Onsager's bound for 100 line charges in a round harmonic trap

100 classical line charges (or point vortices) move in a plane: 50 of kind A (charge q = 1) and 50 of kind B (charge q = 6). A pair at distance r has the energy −qq′ ln r, and the trap gives each particle qρ²/2, where ρ is its distance from the centre. Enclose the lowest energy E₀.

Bounds are rounded outwards (lower ones down, upper ones up). Gaps come from the printed bounds.

Onsager's idea is to smear each charge over a disc of radius a. By Newton's theorem that can only lower the repulsions, and it adds the self-energy q²(1/8 − ½ ln a). The result is a charged fluid, whose energy is convex in its density, so it can't lie below the fluid's equilibrium.

The fluid. A layer that encloses the charge y balances at ρ² = y, and adds (y/2)(1 − ln y) per unit charge, whose integral is y²(3/8 − ¼ ln y). Here y runs from 0 to 350, so ρ runs from 0 to 18.7083 and the energy is −133461.703.

Smearing also raises a particle's trap energy by (1/4)qa². The two costs are least at a² = q, when the disc has the fluid's density, and then total q²(3/8 − ½ ln a). The table uses the unrounded a.
kind | a | cost each | cost in all
A | 1 | 0.375 | 18.750
B | 2.4495 | −2.62584 | −131.292
Subtracting (−112.542) gives E₀ ≥ −133349.17.

The best of 300 numerical descents gives −133349.17 ≤ E₀ ≤ −133345.64. Its particles lie at these ρ:
kind | fluid | crystal | 2a | median distance to the nearest particle of any kind
A | 0.00–18.71 | 50 at 1.22–18.13 | 2.00 | 1.81
B | 0.00–18.71 | 50 at 2.09–16.71 | 4.90 | 3.14

Overlapping discs account for 13.1% of the gap (uncertified, from unrounded values): 22 AA pairs within 2.00, the closest at 1.67 (0.4%); 100 AB pairs within 3.45, the closest at 2.99 (4.0%) and 86 BB pairs within 4.90, the closest at 4.33 (8.7%). The rest is the smeared crystal's energy above the fluid's. Relative to Σq² = 1850, the gap is 0.19%. Other shapes, each at its best size, do no better:
smearing | lower bound | gap
hollow rings | −133438.5 | 5.0%
Gaussian clouds | −133384.9 | 2.1%
discs of one radius, 2.299 | −133385.4 | 2.1%